Casimir bounds for Ni₄ as a square with coupled diagonals

All 4 sites are Ni²⁺ (s = 1). H = Σ J Sᵢ·Sⱼ over 6 bonds (model values, cm⁻¹):
J = 20 on 1–3, 2–4
J = 12 on 1–2, 1–4, 2–3, 3–4
Bound E₀, the lowest of its 81 energies, by splitting H into solvable pieces.

Bounds are rounded outwards (lower ones down, upper ones up). Gaps come from the printed bounds.

If H is a sum of pieces, E₀ is at least the sum of their lowest eigenvalues. S(A) sums the spins on the sites A, so S(A)² = Σ s(s+1) + 2Σ Sᵢ·Sⱼ. Two such spins of sizes a and b, coupled to c (written a ⊗ b → c), have S(A)·S(B) = [c(c+1) − a(a+1) − b(b+1)]/2. Images are under the 8 symmetries generated by (2 4) and (1 2)(3 4).

Minimizing each bond, E₀ ≥ −4×12×1×(1 + 1) − 2×20×1×(1 + 1) = −176. That would need S₁·S(2,3,4) = −3×2 = −6, below its minimum −4.

A star is a site with some of its neighbours. A linear program shares the couplings among stars:
  2 S₁·S(2,3,4) ≥ −2×1×(3 + 1) = −8; likewise S₂·S(1,3,4), S₃·S(1,2,4) and S₄·S(1,2,3)
  4 S₁·S(2,3) ≥ −4×1×(2 + 1) = −12 [8 images]
Pairs in several pieces get their full J: 2×4 + 2×2 = 12 on 1–2; 4×4 + 2×2 = 20 on 1–3 (and pairs equivalent by symmetry). So E₀ ≥ −4×8 − 8×12 = −128. No weights do better: ⟨Sᵢ·Sⱼ⟩ = −1 on 1–2, 1–4, 2–3, 3–4; −2 on 1–3, 2–4 obeys all such inequalities at this energy. But it makes S(1,2,3,4)² = 8 + 2×(−4×1 − 2×2) = −8, below its minimum 0.

Adding triangles and tetrahedra:
  6 S(1,2,3,4)² ≥ 0
  8 S₁·S₃ ≥ −8×1×(1 + 1) = −16; likewise S₂·S₄
Pairs in several pieces get their full J: 12 + 8 = 20 on 1–3 (and pairs equivalent by symmetry). Subtract the squares' s(s+1) terms, 24×2 = 48. So E₀ ≥ −2×16 − 48 = −80.

Any state's mean energy bounds E₀ from above. A collinear state with 2, 3 down frustrates 1–4, 2–3 and gives −2×20 − 2×12 + 2×12 = −40. In a coupled state Sᵢ acts as gᵢS(A) (projection theorem), with g = 1 at first. Joining A to B adds the energy K times the product S(A)·S(B), where K = Σ J gᵢgⱼ over the bonds between them:
  S₂ with S₄, 1 ⊗ 1 → 0: product (0 − 2 − 2)/2 = −2, K = 20, energy −40.
  S₁ with S₃, 1 ⊗ 1 → 0: product (0 − 2 − 2)/2 = −2, K = 20, energy −40.
So E₀ ≤ −2×40 = −80, with S = 0.

method | certified E₀ | relative gap to −80.000
6 bonds | ≥ −176.000 | 120%
+ 16 stars | ≥ −128.000 | 60%
+ 5 triangles and tetrahedra | ≥ −80.000 | 0
SDP, ⟨O†O⟩ ≥ 0 for O linear in the spins (2 moments, <0.1 s) | ≥ −80.0001 | <0.001%
SDP, O quadratic (8 moments, <0.1 s) | ≥ −80.0001 | <0.001%
collinear | ≤ −40.000 | 50%
coupled | ≤ −80.000 | 0

The bounds meet: E₀ = −80 cm⁻¹ exactly, and the coupled state minimizes every piece of the last split at once.